A particle on a triangle with three tails with one lead

A particle hops with amplitude −1 along the bonds 1–2, 1–3, 1–4, 2–3, 2–5, 3–6, and along semi-infinite chains: one at site 4. The graph's sites have energies ε, and the chains' sites 0. Is the bottom of the spectrum, E₀, a bound state below the band edge −2?
  (a) ε = (0, 0, 0, 0, 0, 0)
  (b) ε = (1, 0, 0, 0, −1, 1)
  (c) ε = (2, 1, 0, 1, 1, 1)
  (d) ε = (−1, 1, −1, 0, −1, 0)

Bounds are rounded outwards (lower ones down, upper ones up). Percentages come from the rounded numbers as printed.

(a) No hopping is positive, so for any positive ψ, H minus the ratios Hψ/ψ is a sum of squares. The least ratio is therefore a lower bound, even if ψ is not normalizable. Let ψ change by a factor x with each step out along a chain, where the ratio is then −x − 1/x. With x = 6/11 and ψ = (23, 22, 22, 12, 9, 9), Hψ on the graph is
  −22 − 22 − 12 = −56, −23 − 22 − 9 = −54, −23 − 22 − 9 = −54, −23 − 72/11 = −325/11, −22, −22
The least ratio is −325/132 there and −157/66 outside, so E₀ ≥ −325/132 ≥ −2.4622.

For an upper bound, take x = 1/2 and ψ = (7, 7, 7, 4, 3, 3). A chain at site i has the amplitudes ψᵢx, ψᵢx², …, which add ψᵢ²x²/(1 − x²) to the squared norm and −2ψᵢ²x/(1 − x²) to the energy. Over the chains Σψᵢ² = 16, so ⟨H⟩ = [−2(49 + 49 + 28 + 49 + 21 + 21) − 16·(4/3)]/[181 + 16·(1/3)] = −1366/559 ≤ −2.4436. As that is below −2, the particle binds.

Hence −2.4622 ≤ E₀ ≤ −2.4436, a gap of 4.2% of the trial state's binding energy (2.4436 − 2 = 0.4436). Numerically (uncertified) E₀ ≈ −2.4464, so the lower bound has 85% of the slack.

(b) With x = 3/5 and ψ = (13, 19, 16, 8, 15, 5), Hψ is
  13 − 19 − 16 − 8 = −30, −13 − 16 − 15 = −44, −13 − 19 − 5 = −37, −13 − 24/5 = −89/5, −15 − 19 = −34, 5 − 16 = −11
The least ratio is −44/19 there and −34/15 outside, so E₀ ≥ −44/19 ≥ −2.3158.

For an upper bound, take x = 3/5 and ψ = (5, 7, 6, 3, 5, 2). Over the chains Σψᵢ² = 9, so ⟨H⟩ = [−2(35 + 30 + 15 + 42 + 35 + 12) + 25 − 25 + 4 − 9·(15/8)]/[148 + 9·(9/16)] = −5614/2449 ≤ −2.2923. As that is below −2, the particle binds.

Hence −2.3158 ≤ E₀ ≤ −2.2923, a gap of 8.0% of the trial state's binding energy (2.2923 − 2 = 0.2923). Numerically E₀ ≈ −2.2954, so the lower bound has 87% of the slack.

(c) With x = 1 and ψ = (2, 2, 3, 1, 1, 1), Hψ is
  4 − 2 − 3 − 1 = −2, 2 − 2 − 3 − 1 = −4, −2 − 2 − 1 = −5, 1 − 2 − 1 = −2, 1 − 2 = −1, 1 − 3 = −2
The least ratio is −2 there and −2 outside, so E₀ ≥ −2. So nothing binds below the band. Long waves on a chain approach −2, so E₀ = −2.

(d) With x = 2/5 and ψ = (5, 3, 5, 2, 2, 2), Hψ is
  −5 − 3 − 5 − 2 = −15, 3 − 5 − 5 − 2 = −9, −5 − 5 − 3 − 2 = −15, −5 − 4/5 = −29/5, −2 − 3 = −5, −5
The least ratio is −3 there and −29/10 outside, so E₀ ≥ −3.

For an upper bound, take x = 2/5 and ψ = (7, 4, 7, 3, 2, 2). Over the chains Σψᵢ² = 9, so ⟨H⟩ = [−2(28 + 49 + 21 + 28 + 8 + 14) − 49 + 16 − 49 − 4 − 9·(20/21)]/[131 + 9·(4/21)] = −2734/929 ≤ −2.9429. As that is below −2, the particle binds.

Hence −3 ≤ E₀ ≤ −2.9429, a gap of 6.1% of the trial state's binding energy (2.9429 − 2 = 0.9429). Numerically E₀ ≈ −2.9478, so the lower bound has 91% of the slack.